Klein–Gordon levels of a spinless particle in the soft-core Coulomb potential, from both sides

In the continuum in two dimensions (ħ = c = 1, unit mass), (E − V)²ψ = (1 − ∇²)ψ with V = −0.8/√(r² + 1). Bound the lowest positive E for m = 0, |m| = 1 and |m| = 2. Errors are relative to the binding energy 1 − E.

Bounds are rounded outwards (lower ones down, upper ones up). Errors come from the printed numbers.

In each sector, and for any φ(r), completing a square gives 1 − ∇² ≥ M = 1 + φ′ + (2|m| + 1)φ/r − φ². A solution needs (E − V)² ≥ M somewhere, and V ≤ 0, so E ≥ inf L with L = V + √M. From above, a trial energy E < 1 is at or above the level once ⟨(E − V)²⟩ ≥ 1 + ⟨p²⟩ in some state, so any reduced radial function u gives E ≤ ⟨V⟩ + √(1 + ⟨p²⟩ − ⟨V²⟩ + ⟨V⟩²). From a simple start, and with coefficients from convex optimization, each step adds the term that does best and can be rounded and proved in interval arithmetic, with near ties going to the shorter formula. A few of the others, picked by rank, are compared with it, using unrounded and uncertified optima. The tables give L at a few radii, the lower bound's error, and the time to round and prove it. Errors are measured from the middle of a validated node count's interval.

Take m = 0.
1. With φ = 0.6, M = 0.6/r + 0.64 and L ≥ 0.547, tightest at r ≈ 0.96.
2. Adding e^(−r) removes 95% of the error. That gain would be 88% as large with r/√(1 + r²) and 43% with r/√(0.25 + r²). With φ = 0.688 − 0.688e^(−r), M = 0.688/r + 0.526656 − 0.688e^(−r)/r + 1.634688e^(−r) − 0.473344e^(−2r) and L ≥ 0.6547, tightest at r ≈ 0.67 and 3.2.
3. Adding r e^(−5r) removes 49% of the error. That gain would be 65% as large with r/√(1 + r²) and 13% with e^(−20r). With φ = 0.68 − 0.66e^(−r) − 0.337r e^(−5r), M = 0.68/r + 0.5376 − 0.66e^(−r)/r + 1.5576e^(−r) − 0.4356e^(−2r) − 0.674e^(−5r) + 2.14332r e^(−5r) − 0.44484r e^(−6r) − 0.113569r²e^(−10r) and L ≥ 0.6576, tightest at r ≈ 0.11, 0.87 and 2.9.
A node count gives 0.660590 < E < 0.660591.
step | L(0.1) | L(0.61) | L(1.4) | L(2.6) | L(5) | error | time
1 | 1.781 | 0.591 | 0.569 | 0.646 | 0.715 | 33% | 10 ms
2 | 0.7116 | 0.6550 | 0.6625 | 0.6564 | 0.6643 | 1.7% | 80 ms
3 | 0.6582 | 0.6606 | 0.6605 | 0.6581 | 0.6697 | 0.88% | 0.1 s
u = √r e^(−0.51r) has ⟨p²⟩ = 0.2601, ⟨V⟩ ≈ −0.4357 and ⟨V²⟩ ≈ 0.2237, so the root is about 1.1074 and E ≤ 0.672 (3.4%). u = √r e^(−0.744√(r² + 2.25)) has ⟨p²⟩ ≈ 0.270359, ⟨V⟩ ≈ −0.454087 and ⟨V²⟩ ≈ 0.233797, so the root is about 1.114790 and E ≤ 0.66071 (0.035%). The Schrödinger level, near 0.6806 with its rest mass, is too high by about 5.9%.

Take |m| = 1. As V ≥ −0.8/r, N = ½ + √(1 − 0.64) ≈ 1.10000 gives E ≥ N/√(N² + 0.64) ≥ 0.808 (51%).
1. With φ = 0.5, M = 1.5/r + 0.75 and L ≥ 0.8647, tightest at r ≈ 2.6.
2. Adding e^(−r) removes 83% of the error. That gain would be 91% as large with r/√(1 + r²). With φ = 0.488 − 0.34e^(−r), M = 1.464/r + 0.761856 − 1.02e^(−r)/r + 0.67184e^(−r) − 0.1156e^(−2r) and L ≥ 0.8714, tightest at r ≈ 1.4 and 4.4.
3. Adding r/√(1 + r²) removes 46% of the error. That gain would be 76% as large with e^(−2r). With φ = 0.3 − 0.225e^(−r) + 0.1894r/√(1 + r²), M = 0.9/r + 0.91 + 0.7576/√(1 + r²) − 0.11364r/√(1 + r²) − 0.03587236r²/(1 + r²) − 0.1894r²/(1 + r²)^(3/2) − 0.675e^(−r)/r + 0.36e^(−r) + 0.08523r e^(−r)/√(1 + r²) − 0.050625e^(−2r) and L ≥ 0.87203, tightest at r ≈ 1.6, 4.1 and ∞.
A node count gives 0.8727562 < E < 0.8727563.
step | L(0.9) | L(2.1) | L(3.7) | L(6) | L(10) | error | time
1 | 0.9599 | 0.8661 | 0.8662 | 0.8685 | 0.8691 | 6.3% | 30 ms
2 | 0.8825 | 0.8726 | 0.8717 | 0.8720 | 0.8734 | 1.1% | 70 ms
3 | 0.87991 | 0.87238 | 0.87207 | 0.87251 | 0.87337 | 0.57% | 0.2 s
u = r^(3/2) e^(−0.46r) has ⟨p²⟩ = 0.2116, ⟨V⟩ ≈ −0.221739 and ⟨V²⟩ ≈ 0.061557, so the root is about 1.095085 and E ≤ 0.87335 (0.47%). u = r^1.67 e^(−0.518r) has ⟨p²⟩ ≈ 0.2176639, ⟨V⟩ ≈ −0.2254368 and ⟨V²⟩ ≈ 0.0624119, so the root is about 1.0982139 and E ≤ 0.872778 (0.017%).

Take |m| = 2. As V ≥ −0.8/r, N = ½ + √(4 − 0.64) ≈ 2.33303 gives E ≥ N/√(N² + 0.64) ≥ 0.9459 (4.2%).
1. With φ = 0.3255, M = 1.6275/r + 0.89404975 and L ≥ 0.9455, tightest at r ≈ 2.9 and ∞.
2. Adding r/(20 + r) removes 94% of the error. That gain would be about as large with r/√(400 + r²). With φ = 0.338 − 0.0318r/(20 + r), M = 1.69/r + 0.885756 − 0.1908/(20 + r) + 0.0214968r/(20 + r) + 0.0318r/(20 + r)² − 0.00101124r²/(20 + r)² and L ≥ 0.94791, tightest at r ≈ 4.4 and 11.
3. Adding e^(−r) removes 70% of the error. That gain would be 46% as large with r e^(−2r). With φ = 0.3361 − 0.0283r/(20 + r) − 0.12e^(−r), M = 1.6805/r + 0.88703679 − 0.1698/(20 + r) + 0.01902326r/(20 + r) + 0.0283r/(20 + r)² − 0.00080089r²/(20 + r)² − 0.6e^(−r)/r + 0.200664e^(−r) − 0.006792r e^(−r)/(20 + r) − 0.0144e^(−2r) and L ≥ 0.948015, tightest at r ≈ 2.9 and 10.
A node count gives 0.94805994 < E < 0.94805995.
step | L(3) | L(5.3) | L(8.5) | L(13) | L(20) | error | time
1 | 0.9456 | 0.9476 | 0.9484 | 0.9482 | 0.9477 | 4.9% | 30 ms
2 | 0.94858 | 0.94794 | 0.94794 | 0.94793 | 0.94817 | 0.29% | 80 ms
3 | 0.948018 | 0.948038 | 0.948021 | 0.948033 | 0.948221 | 0.087% | 0.2 s
u = r^(5/2) e^(−0.33r) has ⟨p²⟩ = 0.1089, ⟨V⟩ ≈ −0.10384745 and ⟨V²⟩ ≈ 0.01315857, so the root is about 1.05191526 and E ≤ 0.9480679 (0.015%). u = r^2.51 e^(−0.328r) has ⟨p²⟩ ≈ 0.10672889, ⟨V⟩ ≈ −0.10284389 and ⟨V²⟩ ≈ 0.01290017, so the root is about 1.05090703 and E ≤ 0.9480632 (0.0063%).

Without the node counts, the best bounds above put the steps from one of these levels to the next between 0.2113 and 0.2152, and between 0.07523 and 0.07604.